# Superexchange as a rigorous lower bound: the π electrons of azete

Azete (C₃H₃N, SMILES C1=CN=C1, with its heavy atoms numbered from the left). Bond lengths in Å: C1–C2 1.33; N–C4 1.27. We keep 4 electrons in 4 atom-centred combinations of RHF/6-31G orbitals, and freeze the other 24. They are 1 = p(C1), 2 = p(C2), 3 = p(N), 4 = p(C4). Only the Coulomb integrals (pp|qq) are kept, and the mean field of the others is included in h.

H = Σ h_pq E_pq + ½ Σ (pq|rs) (E_pq E_rs − δ_qr E_ps), where E_pq = a†_p↑ a_q↑ + a†_p↓ a_q↓. It is defined by these rounded integrals, in millihartree, with h_pq = h_qp and (pq|rs) = (qp|rs) = (rs|pq). Any others are zero.
h11 = −1261, h22 = −1282, h33 = −1402, h44 = −1289, h12 = −149, h13 = 13, h14 = −108, h23 = −101, h24 = −10, h34 = −160
(11|11) = 620, (11|22) = 330, (11|33) = 233, (11|44) = 297, (22|22) = 626, (22|33) = 303, (22|44) = 243, (33|33) = 732, (33|44) = 349, (44|44) = 627

Proved bounds are rounded outwards, and the gaps between them come from the printed numbers. Means, estimates and other approximate numbers below are rounded one at a time, so a list of them can miss its exact total in the last digit, and one that shows as zero may just be small. The bounds and gains that are used to compare choices come from unrounded coefficients, so a proof with rounded ones can differ from them. Choices that are combined are tuned again together, so their gains do not simply add.

The aim is to bound the lowest energy E of 4 electrons from below, starting from the limit of weak hopping. Write n_p = E_pp, T_pq = E_pq + E_qp and S_p for the spin in orbital p, with numbers in place of subscripts, as in T12.

## Charges, spins and hops

H = D − 149 T12 + 13 T13 − 108 T14 − 101 T23 − 10 T24 − 160 T34,
where D depends only on the occupations. It is Σ h_pp n_p, plus (pp|pp) for each doubly occupied orbital, plus (pp|qq) n_p n_q for each p < q.

Writing the occupations of orbitals 1 to 4 in a row, D is lowest for 1111, where it is −3479. If the hops t T_pq between two singly occupied orbitals lead to occupations that are higher by Δ and Δ′, second-order perturbation theory lowers their singlet by J ≈ 2t²/Δ + 2t²/Δ′. That is Anderson's superexchange, which is an estimate and not a bound.

| hop | t | rise in D | estimated J |
| --- | --- | --- | --- |
| T12 | −149 | 295 (to 2011), 291 (to 0211) | 303.1 |
| T13 | 13 | 503 (to 2101), 383 (to 0121) | 1.6 |
| T14 | −108 | 322 (to 2110), 331 (to 0112) | 142.9 |
| T23 | −101 | 434 (to 1201), 318 (to 1021) | 111.2 |
| T24 | −10 | 377 (to 1210), 390 (to 1012) | 1.0 |
| T34 | −160 | 266 (to 1120), 395 (to 1102) | 322.1 |

## A trial state

H is small enough to diagonalize numerically, so we use the ground state to choose the total spin and up to six ways to pair the spins. Start from a spin state Φ with the occupations 1111, creating the electrons in the order of their orbitals. A bracket [pq] means that the spins of p and q are ↑↓ − ↓↑. Then mix in the hops, with amplitudes that are tuned between 0 and twice the estimate −t/Δ, and rounded:
Φ = 10[12][34] − [13][24]
X = 0.38 E12 + 0.34 E21 − 0.06 E31 + 0.11 E14 + 0.19 E41 + 0.18 E23 + 0.13 E32 + 0.05 E42 + 0.43 E34 + 0.3 E43
ψ = (1 + X + X²/2) Φ
Summing exactly over its determinants gives, for the main couplings and hops,
⟨S1·S2⟩ ≈ −0.57, ⟨S1·S4⟩ ≈ −0.05, ⟨S2·S3⟩ ≈ −0.06, ⟨S3·S4⟩ ≈ −0.57
⟨T12⟩ ≈ 1.57, ⟨T14⟩ ≈ 0.18, ⟨T23⟩ ≈ 0.09, ⟨T34⟩ ≈ 1.57
The hops contribute −514.98 to its energy and the rest of H −3344.72, both rounded up, so E ≤ −3859.7.

## Completing the square on each hop

When orbitals p and q hold two electrons, T_pq connects only their singlet |s⟩ to |20⟩ and |02⟩, each with the amplitude √2. For any α, α′ > 0 take the vectors x = α|20⟩ + √2 t|s⟩ and y = α′|02⟩ + √2 t|s⟩. The nonnegative operator xx†/α + yy†/α′ is then that part of t T_pq, plus α|20⟩⟨20| + α′|02⟩⟨02| + J|s⟩⟨s|. When they hold one or three electrons, T_pq has the eigenvalues ±1, so t T_pq + |t| ≥ 0. Altogether,
t T_pq ≥ −F(n_p, n_q) − J |s⟩⟨s|, with J = 2t²/α + 2t²/α′,
where F(2, 0) = α, F(0, 2) = α′, F = |t| when n_p + n_q is odd, and F = 0 otherwise. On singly occupied orbitals |s⟩⟨s| = ¼ − S_p·S_q.

A larger α gives a smaller J, but it is taken from the energy of the ionic occupations, which mustn't sink below the rest. So α can be about Δ, less |t| for each other hop that the transfer leaves with an odd number of electrons, plus the spin energy that the transfer destroys. Occupations with two transfers limit the sum of two α, and at a fixed sum, Σ t²/α is least with each α in proportion to |t|. These values were tuned numerically, and each J is rounded up. To allow for rounding, the tuning for a proof keeps 1.5 millihartree to spare on all the occupations but those of Φ.

| hop | Σ of the sizes of the other hops at its ends | α | α′ | J |
| --- | --- | --- | --- | --- |
| T12 | 232 | 340 | 377 | 248.4 |
| T13 | 518 | 364 | 353 | 1.9 |
| T14 | 332 | 216 | 240 | 205.2 |
| T23 | 332 | 225 | 202 | 191.7 |
| T24 | 518 | 271 | 280 | 1.5 |
| T34 | 232 | 365 | 405 | 266.7 |

Now H is at least D − Σ F plus spin terms. These are −J/4 for each hop whose orbitals are both singly occupied, and the Heisenberg model
248.4 S1·S2 + 1.9 S1·S3 + 205.2 S1·S4 + 191.7 S2·S3 + 1.5 S2·S4 + 266.7 S3·S4

## Bounding the spins

Each S_p·S_q lies between −¾ and ¼, which gives about −686.6. But a spin can't satisfy all its couplings at once, so split the model into clusters and bound each whole. Three spins with the couplings a, b and c have their lowest doublet at −(a + b + c)/4 − ½ √(a² + b² + c² − ab − bc − ca), because adding (a + b + c)/4 leaves an operator whose square is constant on doublets. The formula for three spins also gives the lowest singlet of four spins, with a, b, c = J12 + J34, J13 + J24, J14 + J23 in terms of their couplings. Every level of four spins that isn't a singlet appears among the four states with one spin down.

- 248.4 S1·S2 + 1.9 S1·S3 + 205.2 S1·S4 + 191.7 S2·S3 + 1.5 S2·S4 + 266.7 S3·S4 has a, b, c = 515.1, 3.4, 396.9, so the lowest singlet is near −460.9, the lowest state with one spin down near −227.8 and the state with all spins up near 228.9. It is at least −460.9.

With −J/4 for each hop between lone spins, summed and rounded down, the spin terms in 1111 are at least −460.9 − 228.9 = −689.8.

## Checking the occupations

An empty or doubly occupied orbital has no spin, so it drops out of its clusters, and what is left of each is bounded in the same way, rounding down. What remains is a classical problem: to find the lowest total among the 19 ways to occupy the orbitals. The closest contenders are these.

| occupations | D − D(1111) | Σ F | spin terms, at least | total |
| --- | --- | --- | --- | --- |
| 1111 | 0 | 0 | −689.8 | −689.8 |
| 2020 | 437 | 1123 | 0 | −686 |
| 0202 | 562 | 1247 | 0 | −685 |
| 0220 | 681 | 1366 | 0 | −685 |

The other 15 have totals of at least −584.8. Hence E ≥ −3479 − 689.8 = −4168.8.

The lower bound is at most 309.1 below the upper bound. Evaluating each nonnegative part in ψ shows where that slack lies.

| part | slack |
| --- | --- |
| the squares for T12 | 33.7 |
| the squares for T14 | 65.1 |
| the squares for T23 | 69.8 |
| the squares for T34 | 36.0 |
| the squares for the weaker hops | 28.9 |
| the bounds on the spin terms | 29.7 |
| occupations whose total isn't the lowest | 45.8 |
| rounding of the total and of the rows above | 0.1 |

## Letting α depend on the other orbitals

A transfer can cost much less once other electrons have moved, and a single α has to respect the cheapest case. The least rise in D for each of the main hops between lone spins, first from 1111 and then from any occupations with one electron at each of its ends, is: T12, 291 and 167; T13, 383 and 304; T14, 322 and 119; T23, 318 and 115; T24, 377 and 298; T34, 266 and 142.

The other orbitals' occupations commute with T_pq, so its squares may depend on them. When they differ from those in 1111, use other values β and β′ in place of α and α′. The singlet then costs 2t²/β + 2t²/β′, and any excess over J, rounded up, becomes F(1, 1).

With everything optimized again and nothing rounded, the bound would be about −4167.2 without any β. From there, using β for one hop would gain (computed, not proved): T12, 53.4; T13, 0.0; T14, 76.6; T23, 76.8; T24, 0.0; T34, 55.4. Doing it for all of these would gain 108.1. A hop can help with others though not alone, so start from all of them, and leave out each in turn, smallest gain first, if nine tenths of that total remains. Do it for T23 and T34.

| hop | α | α′ | J | β, β′ and F(1, 1) |
| --- | --- | --- | --- | --- |
| T12 | 367 | 363 | 243.4 | none |
| T13 | 354 | 332 | 2 | none |
| T14 | 235 | 244 | 194.9 | none |
| T23 | 497 | 381 | 94.6 | 135, 105, 250.9 |
| T24 | 255 | 272 | 1.6 | none |
| T34 | 381 | 510 | 234.8 | 319, 409, 50.9 |

The clusters become
- 243.4 S1·S2 + 2 S1·S3 + 194.9 S1·S4 + 94.6 S2·S3 + 1.6 S2·S4 + 234.8 S3·S4 has a, b, c = 478.2, 3.6, 289.5, so the lowest singlet is near −399.8, the lowest state with one spin down near −201.3 and the state with all spins up near 192.8. It is at least −399.8.

With −J/4 for each hop between lone spins, summed and rounded down, the spin terms in 1111 are at least −399.8 − 192.9 = −592.7.

| occupations | D − D(1111) | Σ F | spin terms, at least | total |
| --- | --- | --- | --- | --- |
| 1111 | 0 | 0 | −592.7 | −592.7 |
| 1120 | 266 | 613 | −243.5 | −590.5 |
| 0211 | 291 | 645.9 | −234.8 | −589.7 |
| 2011 | 295 | 649.9 | −234.8 | −589.7 |
| 1021 | 318 | 713 | −195 | −590 |
| 2110 | 322 | 817.9 | −94.7 | −590.6 |
| 0112 | 331 | 826.9 | −94.7 | −590.6 |
| 1102 | 395 | 742 | −243.5 | −590.5 |
| 1201 | 434 | 829 | −195 | −590 |
| 2020 | 437 | 1026 | 0 | −589 |

The other 9 have totals of at least −589. Hence E ≥ −3479 − 592.7 = −4071.7.

The lower bound is at most 212.0 below the upper bound. Evaluating each nonnegative part in ψ shows where that slack lies.

| part | slack |
| --- | --- |
| the squares for T12 | 31.7 |
| the squares for T14 | 63.5 |
| the squares for T23 | 50.1 |
| the squares for T34 | 23.1 |
| the squares for the weaker hops | 27.8 |
| the bounds on the spin terms | 13.9 |
| occupations whose total isn't the lowest | 1.8 |
| rounding of the total and of the rows above | 0.1 |

## Result

So −4071.7 ≤ E ≤ −3859.7 is proved for this Hamiltonian. The window is 212.0 millihartree wide. Diagonalizing in floating point gives E ≈ −3872.3, which isn't part of the proof.

# The same method for the π electrons of azete with its N–C4 bond stretched to 2.10 Å

Azete (C₃H₃N, SMILES C1=CN=C1, with its heavy atoms numbered from the left), with its N–C4 bond stretched from 1.27 to 2.10 Å. Bond lengths in Å: C2–N 1.28; C1–C4 1.33. We keep 4 electrons in 4 atom-centred combinations of RHF/6-31G orbitals, and freeze the other 24. They are 1 = p(C1), 2 = p(C2), 3 = p(N), 4 = p(C4). Only the Coulomb integrals (pp|qq) are kept, and the mean field of the others is included in h.

H = Σ h_pq E_pq + ½ Σ (pq|rs) (E_pq E_rs − δ_qr E_ps), where E_pq = a†_p↑ a_q↑ + a†_p↓ a_q↓. It is defined by these rounded integrals, in millihartree, with h_pq = h_qp and (pq|rs) = (qp|rs) = (rs|pq). Any others are zero.
h11 = −1262, h22 = −1287, h33 = −1321, h44 = −1197, h12 = −122, h13 = 11, h14 = −147, h23 = −160, h24 = −1, h34 = −34
(11|11) = 630, (11|22) = 311, (11|33) = 221, (11|44) = 330, (22|22) = 631, (22|33) = 350, (22|44) = 224, (33|33) = 729, (33|44) = 234, (44|44) = 619

The aim is to bound the lowest energy E of 4 electrons from below, starting from the limit of weak hopping.

## Charges, spins and hops

H = D − 122 T12 + 11 T13 − 147 T14 − 160 T23 − T24 − 34 T34,
where D depends only on the occupations. It is Σ h_pp n_p, plus (pp|pp) for each doubly occupied orbital, plus (pp|qq) n_p n_q for each p < q.

Writing the occupations of orbitals 1 to 4 in a row, D is lowest for 1111, where it is −3397.

| hop | t | rise in D | estimated J |
| --- | --- | --- | --- |
| T12 | −122 | 321 (to 2011), 318 (to 0211) | 186.3 |
| T13 | 11 | 525 (to 2101), 392 (to 0121) | 1.1 |
| T14 | −147 | 309 (to 2110), 280 (to 0112) | 294.2 |
| T23 | −160 | 395 (to 1201), 265 (to 1021) | 322.8 |
| T24 | −1 | 414 (to 1210), 388 (to 1012) | 0.0 |
| T34 | −34 | 388 (to 1120), 492 (to 1102) | 10.7 |

## A trial state

H is small enough to diagonalize numerically, so we use the ground state to choose the total spin and up to six ways to pair the spins. Start from a spin state Φ with the occupations 1111, creating the electrons in the order of their orbitals. A bracket [pq] means that the spins of p and q are ↑↓ − ↓↑. Then mix in the hops, with amplitudes that are tuned between 0 and twice the estimate −t/Δ, and rounded:
Φ = 5[14][23] − [12][34]
X = 0.22 E12 + 0.26 E21 − 0.06 E31 + 0.36 E14 + 0.36 E41 + 0.31 E23 + 0.42 E32 + 0.01 E43
ψ = (1 + X + X²/2) Φ
Summing exactly over its determinants gives, for the main couplings and hops,
⟨S1·S2⟩ ≈ −0.08, ⟨S1·S4⟩ ≈ −0.56, ⟨S2·S3⟩ ≈ −0.55
⟨T12⟩ ≈ 0.43, ⟨T14⟩ ≈ 1.55, ⟨T23⟩ ≈ 1.55
The hops contribute −521.8 to its energy and the rest of H −3259.5, both rounded up, so E ≤ −3781.3.

## Completing the square on each hop

These values were tuned numerically, and each J is rounded up.

| hop | Σ of the sizes of the other hops at its ends | α | α′ | J |
| --- | --- | --- | --- | --- |
| T12 | 319 | 242 | 265 | 235.4 |
| T13 | 463 | 521 | 409 | 1.1 |
| T14 | 168 | 363 | 397 | 228 |
| T23 | 168 | 432 | 395 | 248.2 |
| T24 | 463 | 47 | 37 | 0.1 |
| T34 | 319 | 67 | 73 | 66.2 |

Now H is at least D − Σ F plus spin terms. These are −J/4 for each hop whose orbitals are both singly occupied, and the Heisenberg model
235.4 S1·S2 + 1.1 S1·S3 + 228 S1·S4 + 248.2 S2·S3 + 0.1 S2·S4 + 66.2 S3·S4

## Bounding the spins

Each S_p·S_q lies between −¾ and ¼, which gives about −584.3. But a spin can't satisfy all its couplings at once, so split the model into clusters and bound each whole.

- 235.4 S1·S2 + 1.1 S1·S3 + 228 S1·S4 + 248.2 S2·S3 + 0.1 S2·S4 + 66.2 S3·S4 has a, b, c = 301.6, 1.2, 476.2, so the lowest singlet is near −402.8, the lowest state with one spin down near −221.7 and the state with all spins up near 194.8. It is at least −402.9.

With −J/4 for each hop between lone spins, summed and rounded down, the spin terms in 1111 are at least −402.9 − 194.8 = −597.7.

## Checking the occupations

What remains is a classical problem: to find the lowest total among the 19 ways to occupy the orbitals. The closest contenders are these.

| occupations | D − D(1111) | Σ F | spin terms, at least | total |
| --- | --- | --- | --- | --- |
| 1111 | 0 | 0 | −597.7 | −597.7 |
| 2020 | 474 | 1067 | 0 | −593 |
| 0202 | 575 | 1167 | 0 | −592 |
| 0022 | 645 | 1238 | 0 | −593 |
| 2200 | 804 | 1363 | 0 | −559 |

The other 14 have totals of at least −533.3. Hence E ≥ −3397 − 597.7 = −3994.7.

The lower bound is at most 213.4 below the upper bound.

| part | slack |
| --- | --- |
| the squares for T12 | 53.2 |
| the squares for T14 | 25.2 |
| the squares for T23 | 26.6 |
| the squares for the weaker hops | 60.2 |
| the bounds on the spin terms | 10.0 |
| occupations whose total isn't the lowest | 38.1 |
| rounding of the total and of the rows above | 0.1 |

## Letting α depend on the other orbitals

The least rise in D for each of the main hops between lone spins, first from 1111 and then from any occupations with one electron at each of its ends, is: T12, 318 and 83; T13, 392 and 257; T14, 280 and 180; T23, 265 and 165; T24, 388 and 253; T34, 388 and 153.

The other orbitals' occupations commute with T_pq, so its squares may depend on them. When they differ from those in 1111, use other values β and β′ in place of α and α′.

With everything optimized again and nothing rounded, the bound would be about −3992.7 without any β. From there, using β for one hop would gain (computed, not proved): T12, 81.1; T13, 0.0; T14, 41.5; T23, 42.8; T24, 0.0; T34, 38.8. Doing it for all of these would gain 90.4. A hop can help with others though not alone, so start from all of them, and leave out each in turn, smallest gain first, if nine tenths of that total remains. Do it for T12 and T23.

| hop | α | α′ | J | β, β′ and F(1, 1) |
| --- | --- | --- | --- | --- |
| T12 | 458 | 455 | 130.5 | 108, 129, 375.9 |
| T13 | 398 | 350 | 1.3 | none |
| T14 | 410 | 381 | 218.9 | none |
| T23 | 518 | 388 | 230.9 | 468, 390, 9.8 |
| T24 | 36 | 31 | 0.2 | none |
| T34 | 74 | 105 | 53.3 | none |

The clusters become
- 130.5 S1·S2 + 1.3 S1·S3 + 218.9 S1·S4 + 230.9 S2·S3 + 0.2 S2·S4 + 53.3 S3·S4 has a, b, c = 183.8, 1.5, 449.8, so the lowest singlet is near −354.0, the lowest state with one spin down near −164.8 and the state with all spins up near 158.8. It is at least −354.1.

With −J/4 for each hop between lone spins, summed and rounded down, the spin terms in 1111 are at least −354.1 − 158.8 = −512.9.

| occupations | D − D(1111) | Σ F | spin terms, at least | total |
| --- | --- | --- | --- | --- |
| 1111 | 0 | 0 | −512.9 | −512.9 |
| 1021 | 265 | 556 | −219 | −510 |
| 0112 | 280 | 558.8 | −231 | −509.8 |
| 2110 | 309 | 587.8 | −231 | −509.8 |
| 0211 | 318 | 774 | −53.4 | −509.4 |
| 2011 | 321 | 777 | −53.4 | −509.4 |
| 1120 | 388 | 768.9 | −130.6 | −511.5 |
| 1201 | 395 | 686 | −219 | −510 |
| 2020 | 474 | 982 | 0 | −508 |
| 0202 | 575 | 1083 | 0 | −508 |

The other 9 have totals of at least −508. Hence E ≥ −3397 − 512.9 = −3909.9.

The lower bound is at most 128.6 below the upper bound.

| part | slack |
| --- | --- |
| the squares for T12 | 28.8 |
| the squares for T14 | 21.5 |
| the squares for T23 | 19.3 |
| the squares for the weaker hops | 53.7 |
| the bounds on the spin terms | 1.2 |
| occupations whose total isn't the lowest | 4.1 |

## Result

So −3909.9 ≤ E ≤ −3781.3 is proved for this Hamiltonian. The window is 128.6 millihartree wide. Diagonalizing in floating point gives E ≈ −3797.8, which isn't part of the proof.